Delsarte–Yudin and Cohn–Woo three-point bounds for 24 axes on ℝP⁷ with the long-range repulsion −r^(3/2)

N = 24 undirected axes in ℝ⁸ act as classical particles. Two at an angle θ have the distance r = sin θ. The energy E sums −r^(3/2) over all 276 pairs, and E₀ is its minimum.

Bounds are rounded outwards (lower ones down, upper ones up). The percentages that pairs and triples leave or close come from the printed bounds.

With t = cos²θ, a pair has f(t) = −(1 − t)^(3/4). The zonal polynomials of ℝP⁷ are P₁ = (8t − 1)/7, P₂ = (40t² − 20t + 1)/21, P₃ = (896t³ − 840t² + 180t − 5)/231, P₄ = (3840t⁴ − 5376t³ + 2240t² − 280t + 5)/429, … By the addition theorem, each structure factor S_k = 1 + (1/12) Σ_pairs P_k(t) is a sum of squares. For h = Σ c_k P_k,
E = 288 c₀ − 12 h(1) + Σ_pairs (f − h) + 12 Σ_(k≥1) c_k S_k,
so E₀ ≥ 288 c₀ − 12 h(1) if h ≤ f and c₁, c₂, … ≥ 0.

Where should h touch f? The uniform moments are ⟨t^j⟩ = 1/8, 3/80, … If S₁ to S_m vanished, a particle's 23 partners would have Σ t^j = 24⟨t^j⟩ − 1 = 2, −1/10, … up to j = m. Rule m, the Gauss or Radau quadrature for these sums, puts w partners at each root t of a polynomial. As f's derivatives are nonnegative, its Hermite interpolant there is an h ≤ f. Each has c_k ≥ 0, and proves E₀ ≥ 12 Σ w f. The last column is the rule's own 1 + Σ w P_(m+1)(t), which no real configuration can make negative. All entries are calculated from the unrounded t and w.
m | polynomial | t (w) | f(t) | lower bound | S_(m+1)
1 | 23t − 2 | 2/23 (23) | −0.9340 | −257.7969 | 0.52
At m = 2, the rule has a root outside (0, 1). Rule 1 has S₃ = 1.5, S₄ = 0.69, S₅ = 1.1, S₆ = 0.97, S₇ = 0.97, and nothing negative up to k = 12, so by duality those degrees add nothing.

The tangent at t = 0.09 is, to 6 decimals,
h = −0.931711 + 0.767893(t − 0.09)
= −1.000821 + 0.767893t
= −0.904834 + 0.671907 P₁.
Here f − h = (t − 0.09)² f⁽²⁾(ξ)/2 ≥ 0, h(1) = −0.23293 and E₀ ≥ −257.798.

Rule 1 needs equiangular axes with Σ_z (x·z)(z·y) = 3 x·y. Among the 22 triangles on a pair, positive minus negative products of cosines would number 1/√t = 3.3912, so 12.6956 would be positive, which isn't an integer. About one particle, each of its partners would see others at azimuthal cosines 0.228 (×12.696), −0.418 (×9.304), so (from the unrounded values) their structure factors on S⁶ would start 0, 0, 0.7, 0.46, 1.57, 1.48.

For three distinct particles x, y, z let u = x·y, v = x·z, p = y·z − uv and q = (1 − u²)(1 − v²). The zonal polynomials of the azimuths about x become Q₀ = 1, Q₁ = p, Q₂ = (7p² − q)/6, Q₃ = (3p³ − pq)/2, Q₄ = (33p⁴ − 18p²q + q²)/16, Q₅ = (143p⁵ − 110p³q + 15pq²)/48, … Averaged over triples, for i, j of the parity of k, M_k[i, j] = 22⟨u^i v^j Q_k⟩ + ⟨u^(i+j) (1 − u²)^k⟩ is positive semidefinite, by the same addition theorem, and the Gram determinant requires q ≥ p². A semidefinite program adds this up to total degree D, and interval arithmetic verifies its bound (D = 20 lost precision and is left out).
D | moments | nearest shells t (w) with w > 0.06, uncertified | lower bound | seconds
8 | 14 | 0.09 (23) | no gain | 0.2
12 | 33 | 0.09 (23) | no gain | 0.1
16 | 63 | 0.09 (23) | no gain | 0.4

The best of 1000 numerical descents has, numerically, 3 kinds of site (12 + 6 + 6), with t from 0.026 to 0.187. Its verified energy gives −257.7969 ≤ E₀ ≤ −257.7637. Random positions average −248.905, so the correlation energy (the amount that the upper bound saves) is 8.859. Pairs alone leave 0.37% of the correlation energy. Triples close 0% of that at D = 8, 0% at D = 12 and 0% at D = 16, leaving 0.37%.